Band minimum with Rashba spin–orbit coupling, in a hexagonal lattice with plane group p31m

A spin-½ particle in the infinite plane has H = p² + 0.8 p₁σy − 0.8 p₂σx + V, where p₁ and p₂ are the components of −i∇ along ∇x and across it (on the side of ∇y), and

V = −0.5 C₁ − 0.2 C₂ + 0.3 C₃
C₁ = cos x + cos y + cos(x − y)
C₂ = sin(2x − y) − sin(x − 2y) − sin(x + y)
C₃ = cos 2x + cos 2y + cos(2x − 2y)

The coordinates are the phases bᵢ·r of the cell's reciprocal basis, so ∇² = ∂x² + ∂x∂y + ∂y², with energies in units of ħ²b₁²/2m. Reciprocal vectors G = (h, j) have integer entries, and |G|² = h² + hj + j². Bound its least energy E₁ over all Bloch vectors.

Bounds are rounded outwards (lower ones down, upper ones up), and squared distances are rounded up. Percentages come from the printed numbers.

Term by term V ≥ −(0.5×3 + 0.2×3 + 0.3×3) = −3, and subdividing the cell proves V ≥ v = −1.27. First bound E₀, the least energy of p² + V, whose eigenfunction is positive and so fully symmetric.

function | t = p² | mean square
f₁ = 1 | 0 | 1
f₂ = cos x + cos y + cos(x − y) | 1 | 3/2
f₃ = cos(2x − y) + cos(x − 2y) + cos(x + y) | 3 | 3/2
f₄ = sin(2x − y) − sin(x − 2y) − sin(x + y) | 3 | 3/2
f₅ = cos 2x + cos 2y + cos(2x − 2y) | 4 | 3/2
f₆ = cos(3x − 2y) + cos(3x − y) + cos(2x − 3y) + cos(2x + y) + cos(x − 3y) + cos(x + 2y) | 7 | 3
f₇ = sin(3x − 2y) + sin(3x − y) − sin(2x − 3y) − sin(2x + y) − sin(x − 3y) − sin(x + 2y) | 7 | 3
f₈ = cos 3x + cos 3y + cos(3x − 3y) | 9 | 3/2

C₁f₁ = f₂
C₂f₁ = f₄
C₃f₁ = f₅
Vf₁ = −0.5 f₂ − 0.2 f₄ + 0.3 f₅
C₁f₂ = (3/2) f₁ + f₂ + f₃ + (1/2) f₅
C₂f₂ = (1/2) f₇
C₃f₂ = (1/2) f₂ + f₃ + (1/2) f₆ + (1/2) f₈
Vf₂ = −0.75 f₁ − 0.35 f₂ − 0.2 f₃ − 0.25 f₅ + 0.15 f₆ − 0.1 f₇ + 0.15 f₈

Orthogonal to f₁ and f₂, p² + V ≥ t + v ≥ 3 − 1.27 = 1.73. So E = −0.409 is a lower bound if the Schur complement of p² + V − E on f₁ and f₂ is nonnegative. Each other function lowers that by at most the product of its couplings over t + v − E, which leaves [[a, b], [b, c]], with
a = 0.409 − 0.06/2.139 − 0.135/3.139 ≥ 0.3379
c = 1.5885 − 0.06/2.139 − 0.09375/3.139 − 0.0975/6.139 − 0.03375/8.139 ≥ 1.5105
|b| = |−0.75 + 0.1125/3.139| ≤ 0.7142
As a > 0 and ac ≥ b², E₀ ≥ −0.409. From above, f₁ + u f₂ has energy (−1.5 u + 0.975 u²)/(1 + 1.5 u²), and u = 0.49 gives E₀ ≤ −0.368. More functions give −0.3949 ≤ E₀ ≤ −0.3948.

Without V the least energy is min [p² − 0.8 |p|] = −0.16, so E₁ ≥ −1.430. Multiplying the minimizing spinor plane wave by that eigenfunction gives E₁ ≤ E₀ − 0.16 ≤ −0.554. Completing squares, H = (p₁ + 0.4σy)² + (p₂ − 0.4σx)² − 0.32 + V. A gauge field, even a matrix one, can't bring the kinetic energy below that of the spinor's modulus, so this diamagnetic inequality gives E₁ ≥ E₀ − 0.32 ≥ −0.715. Or give a share s of p² to the spin terms and the rest to V, and add the two parts' least energies. These rows include the best of s = 0.1, 0.2, …, 0.9:

s | spin part ≥ | lattice part ≥ | E₁ ≥
0.4 | −0.400 | −0.535 | −0.935
0.6 | −0.267 | −0.633 | −0.900
0.8 | −0.200 | −0.762 | −0.962

V's symmetries, with the spin turned to match, and time reversal leave 1/12 of the zone, a triangle with corners Γ = (0, 0), M = (1/2, 0) and K = (1/3, 1/3). Keep 146 spinor waves, and use H ≥ p² − 0.8 |p| − 1.27 on the rest, with |p| ≥ |G| − max |k|, in a Schur complement at energy 0.4, to get a lower matrix. Cut the domain into cells, and let μ be the lower matrix's least eigenvalue at k, which is at most the lowest band there. For any point c, μ − |k − c|² is concave in k, so its least value at the corners bounds the whole cell. With rounded entries, eight triangles give E₁ ≥ −0.659:

corners | μ there | c | squared distance to c | least difference
Γ, (1/4, 0), (1/6, 1/6) | −0.611, −0.634, −0.637 | (0.12, 0.1) | 0.037, 0.014, 0.010 | −0.648
(1/6, 1/6), (1/3, 1/12), (1/4, 1/4) | −0.637, −0.642, −0.644 | (0.27, 0.17) | 0.012, 0.007, 0.006 | −0.650
(1/4, 0), (1/3, 1/12), (1/6, 1/6) | −0.634, −0.642, −0.637 | (0.27, 0.1) | 0.013, 0.004, 0.009 | −0.647
(1/4, 0), M, (1/3, 1/12) | −0.634, −0.640, −0.642 | (0.39, 0) | 0.020, 0.013, 0.006 | −0.654
(1/4, 1/4), (1/3, 1/12), K | −0.644, −0.642, −0.643 | (0.33, 0.21) | 0.005, 0.016, 0.016 | −0.659
(1/3, 1/12), (5/12, 1/6), (1/3, 5/24) | −0.642, −0.643, −0.644 | (0.37, 0.14) | 0.007, 0.005, 0.004 | −0.649
(1/3, 1/12), M, (5/12, 1/6) | −0.642, −0.640, −0.643 | (0.41, 0.1) | 0.008, 0.010, 0.005 | −0.650
(1/3, 5/24), (5/12, 1/6), K | −0.644, −0.643, −0.643 | (0.37, 0.25) | 0.005, 0.006, 0.006 | −0.649

Ritz's value at about (0.281, 0.273), found by the bisection below, gives E₁ ≤ −0.644257. The slack is the distance to the best upper bound, as a share of E₀ − E₁ ≈ 0.249. Now bisect the worst cell repeatedly, each half keeping its parent's bound if that is better. Here the corner values and distances aren't rounded.

method | E₁ ≥ | slack | time
diamagnetic | −0.715 | 28% | –
sharing, s = 0.6 | −0.900 | 103% | –
one triangle | −0.712 | 27% | 20 ms
eight triangles | −0.658 | 5.5% | 0.2 s
30 triangles | −0.6458 | 0.62% | 0.9 s
120 triangles | −0.644278 | 0.0084% | 3.9 s

So −0.644278 ≤ E₁ ≤ −0.644257. At Γ the band is at least −0.611, so the minimum isn't there. The spin terms gain between 1.55 and 1.56 times what they do without V. At other couplings:

spin–orbit terms times | E₀ − E₁ | without V | a near-best k
0.5 | [0.063, 0.064] | 0.040 | (0.13, 0.12)
1 | [0.249, 0.250] | 0.160 | (0.28, 0.27)
1.5 | [0.524, 0.525] | 0.360 | (0.25, 0.25)